Delsarte–Yudin and Cohn–Woo three-point bounds for 47 particles on the sphere S³ with the Riesz repulsion 1/r⁵

N = 47 classical particles lie on the unit sphere in ℝ⁴, and r is the chord between two. The energy E sums 1/r⁵ over all 1081 pairs, and E₀ is its minimum.

Bounds are rounded outwards (lower ones down, upper ones up). The percentages that pairs and triples leave or close come from the printed bounds.

With t = x·y = 1 − r²/2, a pair has f(t) = 1/(2 − 2t)^(5/2). The zonal polynomials of S³ are P₁ = t, P₂ = (4t² − 1)/3, P₃ = 2t³ − t, P₄ = (16t⁴ − 12t² + 1)/5, P₅ = (16t⁵ − 16t³ + 3t)/3, P₆ = (64t⁶ − 80t⁴ + 24t² − 1)/7, … By the addition theorem, each structure factor S_k = 1 + (2/47) Σ_pairs P_k(t) is a sum of squares. For h = Σ c_k P_k,
E = 1104.5 c₀ − 23.5 h(1) + Σ_pairs (f − h) + 23.5 Σ_(k≥1) c_k S_k,
so E₀ ≥ 1104.5 c₀ − 23.5 h(1) if h ≤ f and c₁, c₂, … ≥ 0.

Where should h touch f? The uniform moments are ⟨t^j⟩ = 0, 1/4, 0, 1/8, 0, 5/64, 0, 7/128, … If S₁ to S_m vanished, a particle's 46 partners would have Σ t^j = 47⟨t^j⟩ − 1 = −1, 43/4, −1, 39/8, −1, 171/64, −1, 201/128, … up to j = m. Rule m, the Gauss or Radau quadrature for these sums, puts w partners at each root t of a polynomial. As f's derivatives are nonnegative, its Hermite interpolant there is an h ≤ f. Each has c_k ≥ 0, and proves E₀ ≥ 23.5 Σ w f. The last column is the rule's own 1 + Σ w P_(m+1)(t), which no real configuration can make negative. All entries are calculated from the unrounded t and w.
m | polynomial | t (w) | f(t) | lower bound | S_(m+1)
1 | 46t + 1 | −0.022 (46) | 0.1675 | 181 | −14
2 | (t + 1)(60t − 13) | −1 (9.01), 0.217 (36.99) | 0.03125, 0.3255 | 289 | −15
3 | 56t² + 4t − 13 | −0.519 (22.33), 0.447 (23.67) | 0.06218, 0.7788 | 465 | −7.4
4 | (t + 1)(78t² − 18t − 13) | −1 (3.11), −0.309 (24.78), 0.540 (18.1) | 0.03125, 0.09020, 1.229 | 577 | −7.2
5 | 66t³ + 12t² − 29t − 2 | −0.728 (10.59), −0.068 (22.06), 0.614 (13.36) | 0.04503, 0.1500, 1.911 | 688.7 | −3.5
6 | (t + 1)(432t³ − 42t² − 162t + 7) | −1 (1.31), −0.588 (13.49), 0.043 (19.69), 0.642 (11.51) | 0.03125, 0.05565, 0.1973, 2.305 | 733.5 | −1.9
7 | 272t⁴ + 160t³ − 144t² − 60t + 7 | −0.866 (4.03), −0.471 (13.36), 0.097 (17.77), 0.651 (10.84) | 0.03718, 0.06739, 0.2281, 2.463 | 747.2 | 2.5
At m = 8, the rule has a root outside (−1, 1). Rule 7 has S₉ = 5.7, S₁₀ = −1.1, S₁₁ = −1.8, S₁₂ = 1.8, S₁₃ = 0.66. Imposing S_k ≥ 0 up to k = 24 gives 751.3.

For an explicit h of degree 5, round the nodes to −0.7, −0.7, −0.1, −0.1, 0.6, 0.6 (doubled where h is tangent). Calculated unrounded and shown to 4 decimals, f's divided differences are
order 0: 0.0469, 0.0469, 0.1393, 0.1393, 1.7469, 1.7469
order 1: 0.069, 0.154, 0.3166, 2.2966, 10.9183
order 2: 0.1416, 0.271, 2.8286, 12.3167
order 3: 0.2156, 1.9674, 13.5544
order 4: 1.3475, 8.9131
order 5: 5.8197
h = 0.0469 + 0.069(t + 0.7) + 0.1416(t + 0.7)² + 0.2156(t + 0.7)²(t + 0.1) + 1.3475(t + 0.7)²(t + 0.1)² + 5.8197(t + 0.7)²(t + 0.1)²(t − 0.6)
= 0.1647 + 0.1915t − 0.5557t² + 1.3241t³ + 7.1672t⁴ + 5.8197t⁵
= 0.9216 + 2.6722 P₁ + 3.6148 P₂ + 3.5719 P₃ + 2.2397 P₄ + 1.0912 P₅.
Here f − h = (t + 0.7)²(t + 0.1)²(t − 0.6)² f⁽⁶⁾(ξ)/720 ≥ 0, h(1) = 14.1114 and E₀ ≥ 686.

Could real particles follow rule 7? Call its shells A, B, C, D. The polynomials ℓ_a = Σ ℓ_ak P_k that are 1 on shell a and 0 on the others are 0.0687 − 0.3655 P₁ + 0.3608 P₂ − 0.8666 P₃, 0.334 − 0.3367 P₁ + 0.3502 P₂ + 1.987 P₃, 0.3108 − 0.1221 P₁ − 1.696 P₂ − 1.6501 P₃, 0.2865 + 0.8243 P₁ + 0.985 P₂ + 0.5298 P₃. Sums of their products would be uniform averages, so a pair in shell c, at t, would carry 47 Σ ℓ_ak ℓ_bk P_k(t)/n_k − ℓ_a(1)δ_bc − ℓ_b(1)δ_ac triangles with the other sides a and b, where n_k = 1, 4, 9, 16 counts harmonics. The table uses the unrounded t and ℓ, and takes each triangle on one of its sides.
ab on c | Gram determinant | count
AA on A | −2.547 | −0.032
AB on A | −1.426 | 0.118
AC on A | −0.363 | −0.236
AD on A | 0.053 | 3.184
BB on A | −0.577 | −0.496
BC on A | 0.098 | 6.557
BD on A | 0.135 | 7.183
CC on A | 0.215 | 10.937
CD on A | −0.293 | 0.508
DD on A | −1.333 | −0.036
BB on B | 0.127 | 2.962
BC on B | 0.59 | 5.402
BD on B | 0.421 | 4.148
CC on B | 0.751 | 5.986
CD on B | 0.285 | 4.399
DD on B | −0.47 | 0.123
CC on C | 0.974 | 5.293
CD on C | 0.569 | 4.488
DD on C | 0.224 | 2.927
DD on D | 0.28 | 4.903
The count is negative for AA on A, AC on A, BB on A and DD on A. The count is positive, although a negative determinant forbids the triangle, for AB on A, CD on A and DD on B.

For three distinct particles x, y, z let u = x·y, v = x·z, p = y·z − uv and q = (1 − u²)(1 − v²). The zonal polynomials of the azimuths about x become Q₀ = 1, Q₁ = p, Q₂ = (3p² − q)/2, Q₃ = (5p³ − 3pq)/2, Q₄ = (35p⁴ − 30p²q + 3q²)/8, Q₅ = (63p⁵ − 70p³q + 15pq²)/8, … Averaged over triples, M_k[i, j] = 45⟨u^i v^j Q_k⟩ + ⟨u^(i+j) (1 − u²)^k⟩ is positive semidefinite, by the same addition theorem, and the Gram determinant requires q ≥ p². A semidefinite program adds this up to total degree D, and interval arithmetic verifies its bound.
D | moments | nearest shells t (w) with w > 0.06, uncertified | lower bound | seconds
14 | 146 | …, −0.59 (2.8), −0.5 (8.3), −0.12 (7.7), 0.16 (13.1), 0.66 (10.5) | no gain | 4.7
16 | 203 | …, −0.13 (6.5), 0.12 (11.8), 0.25 (2.2), 0.64 (5.5), 0.67 (5.1) | 753.0 | 8.0

The best of 1000 numerical descents has, numerically, 11 kinds of site, with t from −1 to 0.734. Its verified energy gives 753.0 ≤ E₀ ≤ 772.3. Pairs alone leave 2.7% of the upper bound. Triples close 0% of that at D = 14 and 8.1% at D = 16, leaving 2.5%.

At D = 16 the gain over pairs (uncertified) falls to 90% without M₀, 27% without M₁, 42% without M₂, 49% without M₃ and 84% without M₅. It stays above 95% without any one of q ≥ p² and M₄. These tests don't cover the other constraints. S₁ to S₁₀ are 0, 0.00051, 0, 0.00041, 0, 0.0040, 0.00031, 3.3, 3.4, 0 in the relaxed optimum (where 0 means under 10⁻⁴) and 2.3×10⁻⁵, 0.0013, 0.0017, 0.014, 0.0023, 0.018, 0.15, 4.0, 1.4, 0.79 in the trial. On the trial, the certificate's slack comes from penalized triangles (70%), the S_k (10%), M₂ (7%) and smaller terms (13%). No pair's slack can exceed the gap, so interval bounds on it show that a ground state has every r ≥ 0.45.